Anisotropic intensity-dependent Rabi model with a Stark term: second level of a sector

A doublet (σz = ±1, σ₊ = σ₋† = |↑⟩⟨↓|) couples to an untruncated oscillator a. In units of a's quantum,
H = a†a + σz − 0.5σz a†a + 0.2(a√(a†a)σ₊ + √(a†a)a†σ₋) + 0.4(√(a†a)a†σ₊ + a√(a†a)σ₋).
Enclose the second-lowest eigenvalue E among the states that H connects to |0,↑⟩ (no quanta).

Bounds are rounded outwards (lower ones down, upper ones up). Gaps and percentage errors come from the printed numbers.

a√(a†a)σ₋ annihilates |0,↑⟩, and √(a†a)a†σ₋ and √(a†a)a†σ₊ alternately generate |0,↑⟩, |1,↓⟩, |2,↑⟩, |3,↓⟩, |4,↑⟩, …. In this chain d(n) = ⟨n|H|n⟩ and β(n) = ⟨n−1|H|n⟩², counting sites from 0.
|2j,↑⟩: d(2j) = 2j + 1 − 0.5(2j) = j + 1, β(2j) = 0.16(2j)².
|2j+1,↓⟩: d(2j+1) = (2j+1) − 1 + 0.5(2j+1) = 3j + 0.5, β(2j+1) = 0.04(2j+1)².
Thus d = 1, 0.5, 2, 3.5, 3, 6.5, 4, 9.5, … and β = 0, 0.04, 0.64, 0.36, 2.56, 1, 5.76, 1.96, ….

For any weight q > 0, a link can lower the energy by at most qψ(n)² + (β/q)ψ(n−1)², by a completed square. So H ≥ diag R, with R(n) = d(n) − q(n) − β(n+1)/q(n+1) and q(0) = 0. For the tail, q(2j) = 0.32(2j) and q(2j+1) = 0.32(2j+1) give
R(2j) = j + 1 − 0.32(2j) − 0.125(2j+1) = 0.11j + 0.875,
R(2j+1) = 3j + 0.5 − 0.32(2j+1) − 0.5(2j+2) = 1.36j − 0.82.
Beyond site 7, R(n) ≥ R(8) = 1.315 ≥ x = 1.023, so there the pivots of H − x, eliminated inwards by p(n) = d(n) − x − β(n+1)/p(n+1), are at least q(n). From q(8) = 2.56, rounding down:
p(7): 8.477 − 10.24/2.56 → 4.477
p(6): 2.977 − 1.96/4.477 → 2.539
p(5): 5.477 − 5.76/2.539 → 3.208
p(4): 1.977 − 1/3.208 → 1.665
p(3): 2.477 − 2.56/1.665 → 0.939
p(2): 0.977 − 0.36/0.939 → 0.593
p(1): −0.523 − 0.64/0.593 → −1.603
p(0): −0.023 + 0.04/1.603 → 0.001
With one negative pivot, Sylvester's law of inertia allows at most one level below x, so E ≥ 1.023.

Cutting the chain after site 7 can only raise each level (Ritz). At x = 1.026, rounding up:
p(7): 8.474 → 8.474
p(6): 2.974 − 1.96/8.474 → 2.743
p(5): 5.474 − 5.76/2.743 → 3.375
p(4): 1.974 − 1/3.375 → 1.678
p(3): 2.474 − 2.56/1.678 → 0.949
p(2): 0.974 − 0.36/0.949 → 0.595
p(1): −0.526 − 0.64/0.595 → −1.601
p(0): −0.026 + 0.04/1.601 → −0.001
Two are negative, so E < 1.026.

Likewise, with more digits and enough sites to converge, for levels 1 to 3:
level | uncoupled | lower | upper
1 | 0.5 | 0.0925 | 0.0926
2 | 1 | 1.0249 | 1.0250
3 | 2 | 1.3178 | 1.3179
Levels 2 and 3 stay at least 0.292 apart.

Levels 1 to 3 have the mean spacing D ≈ 0.613. Each row is a separate certificate, whose pivots keep more digits than the worked ones.
last site kept | lower (pivots) | upper (chain cut there) | gap/D | time
1 | 0.54 (tail) | 1.08 | 0.88 | 3 ms
3 | 1.012 | 1.031 | 0.031 | 3 ms
5 | 1.0237 | 1.0260 | 0.0038 | 4 ms
7 | 1.02486 | 1.02502 | 2.6e-4 | 4 ms
10 | 1.0249341 | 1.0249369 | 4.6e-6 | 4 ms
13 | 1.024936188 | 1.024936203 | 2.4e-8 | 4 ms
(tail): set by the least R further out.

The uncertified eigenvector's largest weights are 93.7% on |0,↑⟩ and 2.6% on |2,↑⟩, with ⟨a†a⟩ ≈ 0.149 and ⟨σz⟩ ≈ 0.947. Second-order perturbation theory about site 0 gives 1 + 0.04/0.5 ≈ 1.080, which is too high by 9.0% of D. Fourth order adds (0.04/(−0.5)²)(0.04/(−0.5) − 0.64/1) ≈ −0.115, and the sum, 0.965, is too low by 9.8% of D.